Building the Kantorovich potential of three electrons on 8 sites of a square lattice

A finite lattice model has three electrons, at most one per site. The sites are A (1,0), B (2,0), C (0,1), D (1,1), E (2,1), F (0,2), G (1,2), H (2,2):

    A B
  C D E
  F G H

The Coulomb pair energy 100/r is rounded to w = 100, 71, 50, 45, 35 at squared distances r² = 1, 2, 4, 5, 8. The mean occupations are ρ = A 0.2, B 0.5, C 0.2, D 0.3, E 0.3, F 0.4, G 0.5, H 0.6. A plan is a mixture of configurations (lists of occupied sites) with these means, and V is the least mean repulsion of any plan. No quantum state with these occupations has less.

The pair energies are
    B  C   D   E   F   G   H
A 100 71 100  71  45  50  45
B     45  71 100  35  45  50
C        100  50 100  71  45
D            100  71 100  71
E                 45  71 100
F                    100  50
G                        100

Given any potential u on the sites, call a configuration's repulsion minus its sum of u its net energy. If c is the lowest of the 56 net energies, averaging gives V ≥ c + Σ u_i ρ_i. Start from the Hartree potential Σ_{j≠i} w_ij ρ_j, rounded: u = A 186, B 147, C 184, D 227, E 218, F 161, G 198, H 164. The lowest is AEG, with c = 192 − 186 − 218 − 198 = −410, so V ≥ −410 + 542.8 = 132.8.

If every lowest configuration has at most k electrons in a set S, but ρ(S) > k, raising u on S by δ gains δ(ρ(S) − k), until a fuller configuration ties. Each step scans many sets for an S with a large gain. It lists the configurations that are lowest, then one that ties with them soonest and its present net energy. A site written twice counts double, and is raised by 2δ.
1. S = BDH has ρ = 1.4 but gets none from AEG. DEF has 1 there, at 216 − 227 − 218 − 161 = −390, so δ = 20. Now u = (186, 167, 184, 247, 218, 161, 198, 184), c = −410, V ≥ 160.8.
2. S = BEFGH has ρ = 2.3 but gets 2 from AEG, DEF. BFH has 3 there, at 135 − 167 − 161 − 184 = −377, so δ = 33. Now u = (186, 200, 184, 247, 251, 194, 231, 217), c = −476, V ≥ 170.7.
3. S = GH has ρ = 1.1 but gets at most 1 from AEG, BFH, DEF. BGH has 2 there, at 195 − 200 − 231 − 217 = −453, so δ = 23. Now u = (186, 200, 184, 247, 251, 194, 254, 240), c = −499, V ≥ 173.
4. S = DFG has ρ = 1.2 but gets 1 from AEG, BFH, BGH. DFH has 2 there, at 192 − 247 − 194 − 240 = −489, so δ = 10. Now u = (186, 200, 184, 257, 251, 204, 264, 240), c = −509, V ≥ 175.
5. S = ABCD has ρ = 1.2 but gets 1 from AEG, BFH, BGH, DFH. BDG has 2 there, at 216 − 200 − 257 − 264 = −505, so δ = 4. Now u = (190, 204, 188, 261, 251, 204, 264, 240), c = −513, V ≥ 175.8.
6. S = C has ρ = 0.2 but gets none from AEG, BDG, BDH, BFH, BGH, DFH. CEG has 1 there, at 192 − 188 − 251 − 264 = −511, so δ = 2. Now u = (190, 204, 190, 261, 251, 204, 264, 240), c = −513, V ≥ 176.2.
7. S = AABCCDFGH has ρ = 3.1 but gets 3 from AEG, BDG, BDH, BFH, BGH, CEG, DFH. AGH has 4 there, at 195 − 190 − 264 − 240 = −499, so δ = 14. Now u = (218, 218, 218, 275, 251, 218, 278, 254), c = −555, V ≥ 177.6.

The lowest configurations can now be mixed into ρ, and such a plan attains the bound:
probability | configuration | repulsion | sum of u
0.3 | BFH | 35 + 50 + 50 = 135 | 690
0.2 | CEG | 50 + 71 + 71 = 192 | 747
0.1 | AEG | 71 + 50 + 71 = 192 | 747
0.1 | AGH | 50 + 45 + 100 = 195 | 750
0.1 | BDG | 71 + 45 + 100 = 216 | 771
0.1 | BDH | 71 + 50 + 71 = 192 | 747
0.1 | DFH | 71 + 71 + 50 = 192 | 747
Hence V = 0.3·135 + 0.2·192 + 0.1·192 + 0.1·195 + 0.1·216 + 0.1·192 + 0.1·192 = 177.6, which is 93.75 below the mean field, Σ_{i<j} w_ij ρ_i ρ_j = 271.35. Relative to that 93.75, the gap was 48% initially, 7.4% after step 2, 2.8% after step 4 and 1.5% after step 6.

A state with this density exceeds V by its mean net energy above c. The next configurations are BCG (2 above), AFH (5 above), BCH (5 above), DGH (19 above), BDF (21 above) and BFG (21 above), which ties with one other. So any state with this density, quantum or classical, whose repulsion is at most 177.8 has at least 90% of its probability on the eight lowest ones.